Gap of a frustration-free condensate with 3 modes

N bosons with annihilators a, b, c have the Hamiltonian H/N, where H = B₁†B₁ + 3B₂†B₂ + 2B₃†B₃ and
B₁ = a² − 4b²
B₂ = ab − 2bc
B₃ = ac − 2bc
Bound the least nonzero level Δ as N → ∞.

All bounds are rounded outwards (lower ones down, upper ones up). The percentage width comes from the printed bounds.

H is a sum of positive terms hᵢⱼ, one for each pair of particles. On monomials in the creation operators it acts by differentiation, and is an integer matrix. Two particles: H = [[2,−8], [−8,32]] on a²,b²; H = [[3,0,−6], [0,2,−4], [−6,−4,20]] on ab,ac,bc; and H = 0 on any other pair. So a pair term has norm 34.

Upper bounds. A condensate φ on which every B vanishes has zero energy. Move one boson to an eigenvector of the weighted sum of ∇B∇Bᵀ/|φ|². That state is an eigenstate of H/N up to an error of order 1/√N, so each nonzero eigenvalue x is at least Δ. For example, by amplitudes a:b:c,
0:0:1 has [[2,−4,0], [−4,20,0], [0,0,0]], x(x² − 22x + 24) = 0, so Δ ≤ 11 − √97 ≤ 1.1512.
2:1:1 has [[7,−12,−2], [−12,24,0], [−2,0,4]]/2, x(2x² − 35x + 72) = 0, so Δ ≤ (35 − √649)/4 ≤ 2.382.

Lower bounds. H² sums products of pair terms that coincide (≥ 0), share one particle (T) or are disjoint (R ≥ 0). If T + tR ≥ κH for n particles and some fixed t, averaging over the n-subsets of N particles gives T + tR(n − 3)/(N − 3) ≥ κH(N − 2)/(n − 2). For large N the left side is at most H², so Δ ≥ κ/(n − 2). For n = 3, κ is the least generalized eigenvalue away from the zero mode. On the class of connected states on which H acts:
a³,a²b,a²c,ab²,abc,ac²,b³,b²c,bc²: H = [[6,0,0,−8,0,0,0,0,0], [0,8,0,0,−6,0,−24,0,0], [0,0,6,0,−4,0,0,−8,0], [−24,0,0,38,0,0,0,−12,0], [0,−12,−8,0,25,0,0,−8,−12], [0,0,0,0,0,4,0,0,−8], [0,−8,0,0,0,0,96,0,0], [0,0,−8,−12,−4,0,0,72,0], [0,0,0,0,−6,−8,0,0,40]], T = [[24,0,0,−80,0,0,0,96,0], [0,170,0,0,−60,0,−1680,48,72], [0,0,24,96,−4,0,0,−320,48], [−240,0,96,602,24,0,0,−1044,0], [0,−120,−8,48,316,48,288,−536,−504], [0,0,0,0,24,40,0,0,−176], [0,−560,0,0,48,0,6144,0,0], [288,48,−320,−1044,−268,0,0,3432,48], [0,72,48,0,−252,−176,0,48,832]], κ = −16.37
That proves nothing.

Lower bounds on Δ as n grows. Knabe's version uses only the n-particle gap ε and the pair term's norm, and the other columns are κ/(n − 2):
n | largest matrix | gap ε of H ≥ | Knabe (ε − 34)/(n − 2) | t = 0 | t = 1 | t = 100 | seconds
3 | 9 | 0.8444 | none | fails (≈ −16) | fails (≈ −16) | fails (≈ −16) | 0.01
4 | 14 | 2.451 | none | fails (≈ −8.9) | fails (≈ −7.6) | fails (≈ −2.9) | 0.01
5 | 20 | 4.242 | none | fails (≈ −6.0) | fails (≈ −4.0) | 0.825 | 0.01
7 | 35 | 6.623 | none | fails (≈ −3.2) | fails (≈ −0.63) | 1.116 | 0.02
10 | 65 | 10.13 | none | fails (≈ −1.2) | 0.561 | 1.135 | 0.03
15 | 135 | 15.91 | none | 0.0994 | 1.01 | 1.1419 | 0.1
25 | 350 | 27.43 | none | 0.430 | 1.080 | 1.1460 | 0.9

So 1.1460 ≤ Δ ≤ 1.1512, a width of 0.45% of the upper bound. A worst state (uncertified) at n = 25, t = 100 has mean composition 4:<1:96%, against 0:0:100% for the best condensate above.